Slicing a valley into transverse oscillators

A particle in two dimensions has H = −∇² + V with V = 4x² + (4x² + 3)²y² (ħ²/2m = 1). E₀ is its lowest energy. Bound E₀ from below by solving for y at fixed x, and from above by a trial state.

Bounds are rounded outwards (lower ones down, upper ones up). Gaps and percentages come from the rounded numbers as printed.

At fixed x the y oscillator has energy at least 4x² + 3. So E₀ is at least the lowest level of a particle on the line, for which now V = 8x² + 3. Its ground state is even, so work on x > 0. For real W(x), integrating ‖ψ′ + Wψ‖² by parts gives H = A†A + U, with A = d/dx + W and U = V + W′ − W² (W(0) = 0 leaves no boundary term). As A†A ≥ 0, E₀ ≥ inf U, and a number lies under U if the difference can be written with no negative term.

With W = ax, U = (8 − a²)x² + a + 3, and inf U is largest near a = 2.83. For W = 113x/40,
  W′ = 113/40 and W² = 12769x²/1600
  U = 31x²/1600 + 233/40
  U − 233/40 = 31x²/1600 ≥ 0
so E₀ ≥ 233/40 = 5.825.

Upper bound, in the plane. Under ψ², let x and y be independent Gaussians with variances α and β, and means 0. The Gaussian has ⟨H⟩ = 1/(4α) + 1/(4β) + 4α + β(48α² + 24α + 9), and α = 1/6 and β = 1/8 give E₀ ≤ 3/2 + 2 + 2/3 + 43/24 = 143/24 < 5.959.

So 5.825 ≤ E₀ ≤ 5.959, a gap of 2.3% of the zero-point energy. Numerically (uncertified) E₀ ≈ 5.8710. On the same scale the lower bound misses it by 0.78%, and the upper by 1.5%. The problem on the line has its level near 5.8284, so slicing causes 93% of the best lower bound's miss.